Effective mass along ∇x from the ground state's density, in a simple cubic lattice with space group Pa3̄

In the infinite continuum, H = −∇² + (∇²√ρ)/√ρ has ground state √ρ, where

ρ = 1 + 0.7 C₁ − 0.15 C₂
C₁ = cos x cos y cos z
C₂ = cos(2x + y) − cos(2x − y) + cyclic

For small k along ∇x the lowest band is φ|k|². Bound φ = m/m*, which is also a mean-field condensate's superfluid fraction at this density. “+ cyclic” adds the two images, under x → y → z → x, of all the terms before it in its sum.

Bounds are rounded outwards (lower ones down, upper ones up). Percentages come from the printed numbers.

For periodic u, the state √ρ exp(iκ(x + u)) has energy κ²J, where J = ⟨ρ|∇(x + u)|²⟩ is a mean over the cell. The best u is exact to order κ², so φ = min J. Subdividing the cell proves 0.11 ≤ ρ ≤ 1.89, so φ ≥ 0.11. By Cauchy–Schwarz, any conserved current also gives a lower bound. A uniform one gives φ ≥ 1/⟨1/ρ⟩ ≥ 0.81, and straight streamlines (Leggett) the mean of each line's harmonic mean, φ ≥ 0.86. At fixed x, ρ averages to 1, so no u(x) improves on φ ≤ 1.

Any u has a residual r = ∇·ρ∇(x + u), and correcting it would lower J by exactly ⟨r (−∇·ρ∇)⁻¹ r⟩. Replacing ρ there by its extremes puts the minimum between J − R/0.11 and J − R/1.89, where R = ⟨r (−∇²)⁻¹ r⟩. These 21 waves are needed, with −∇²f = tf:

wave | t | mean square
f₁ = sin x cos y cos z | 3 | 1/8
f₂ = cos 2x sin y | 5 | 1/4
f₃ = cos x sin 2z | 5 | 1/4
f₄ = cos y sin z | 2 | 1/4
f₅ = sin 2x | 4 | 1/2
f₆ = cos 2x cos y sin z | 6 | 1/8
f₇ = cos x sin 2y cos z | 6 | 1/8
f₈ = sin x sin y sin 2z | 6 | 1/8
f₉ = sin 2x cos 2y | 8 | 1/4
f₁₀ = sin 2x cos 2z | 8 | 1/4
f₁₁ = cos y sin 3z | 10 | 1/4
f₁₂ = sin 2x cos 2y cos 2z | 12 | 1/8
f₁₃ = cos 3x sin 2y cos z | 14 | 1/8
f₁₄ = sin 3x sin y sin 2z | 14 | 1/8
f₁₅ = cos 2x cos 3y sin z | 14 | 1/8
f₁₆ = cos 2x cos y sin 3z | 14 | 1/8
f₁₇ = sin x sin 3y sin 2z | 14 | 1/8
f₁₈ = cos x sin 2y cos 3z | 14 | 1/8
f₁₉ = sin 4x | 16 | 1/2
f₂₀ = sin 4x cos 2y | 20 | 1/4
f₂₁ = sin 2x cos 4z | 20 | 1/4

∇x·∇C₁ = −f₁ and ∇x·∇C₂ = −4 f₂ − 2 f₃. So u = 0 has r = −0.7 f₁ + 0.6 f₂ + 0.3 f₃ and R = 0.7²×(1/8)/3 + 0.6²×(1/4)/5 + 0.3²×(1/4)/5 ≈ 0.04292, giving 0.609 ≤ φ ≤ 0.978, which gains nothing from below. Next vary u in f₁, f₂ and f₃.

−∇·(C₁∇f₁) = (1/4) f₅ + (1/2) f₉ + (1/2) f₁₀ + (3/4) f₁₂
−∇·(C₂∇f₁) = f₆ − f₇ − f₈ − 2 f₁₁ + 3 f₁₃ + 3 f₁₆ − 3 f₁₇
−∇·(C₁∇f₂) = f₇ + 2 f₁₃
−∇·(C₂∇f₂) = −3 f₆ + 3 f₈ − 7 f₁₄ + 7 f₁₅ − 4 f₁₉ + 5 f₂₀
−∇·(C₁∇f₃) = (1/2) f₄ + f₆ + (3/2) f₁₁ + 2 f₁₆
−∇·(C₂∇f₃) = −f₅ − 3 f₇ − 3 f₈ − 7 f₁₄ + 7 f₁₈ + 5 f₂₁

With coefficients c₁, c₂ and c₃, J = 1 + 0.175 c₁ − 0.3 c₂ − 0.15 c₃ + 0.375 c₁² + 1.25 c₂² + 1.25 c₃². Near its minimum, u = −0.23 f₁ + 0.12 f₂ + 0.06 f₃ has J ≈ 0.9571 and
r = −0.01 f₁ − 0.021 f₄ + 0.03125 f₅ − 0.1305 f₆ − 0.0765 f₇ + 0.0615 f₈ + 0.0805 f₉ + 0.0805 f₁₀ + 0.006 f₁₁ + 0.12075 f₁₂ − 0.2715 f₁₃ − 0.189 f₁₄ + 0.126 f₁₅ − 0.1875 f₁₆ + 0.1035 f₁₇ + 0.063 f₁₈ − 0.072 f₁₉ + 0.09 f₂₀ + 0.045 f₂₁.
Then R ≈ 0.00315 (its largest parts being 21% from f₁₃, 11% from f₆ and 10% from f₁₄), so 0.928 ≤ φ ≤ 0.956. The best u has the symmetry of ∇x·∇ρ, and all such waves up to a cutoff give:

symmetrized waves in u | J ≤ | φ ≥ | φ ≤ | width/(1 − φ) | time
7 with t ≤ 5 | 0.957 | 0.929 | 0.956 | 57% | 1 ms
16 with t ≤ 9 | 0.956 | 0.935 | 0.955 | 42% | 4 ms
38 with t ≤ 17 | 0.9536 | 0.9492 | 0.9534 | 8.9% | 6 ms
86 with t ≤ 29 | 0.9531 | 0.9519 | 0.9530 | 2.3% | 4 ms
193 with t ≤ 51 | 0.95290 | 0.95268 | 0.95288 | 0.42% | 5 ms
426 with t ≤ 86 | 0.952855 | 0.952830 | 0.952853 | 0.049% | 17 ms

So 1.049479 ≤ m*/m ≤ 1.049506. Second order in ρ − 1 gives 1 − 0.04292, which is provably too high, by about 9.0% of 1 − φ.

Changing the modulation gives:

ρ | second order | certified φ
1 + 0.35 C₁ − 0.075 C₂ | 0.9893 | [0.9890, 0.9891]
1 − 0.15 C₂ | 0.9775 | [0.9764, 0.9765]
1 + 0.7 C₁ | 0.9796 | [0.9786, 0.9787]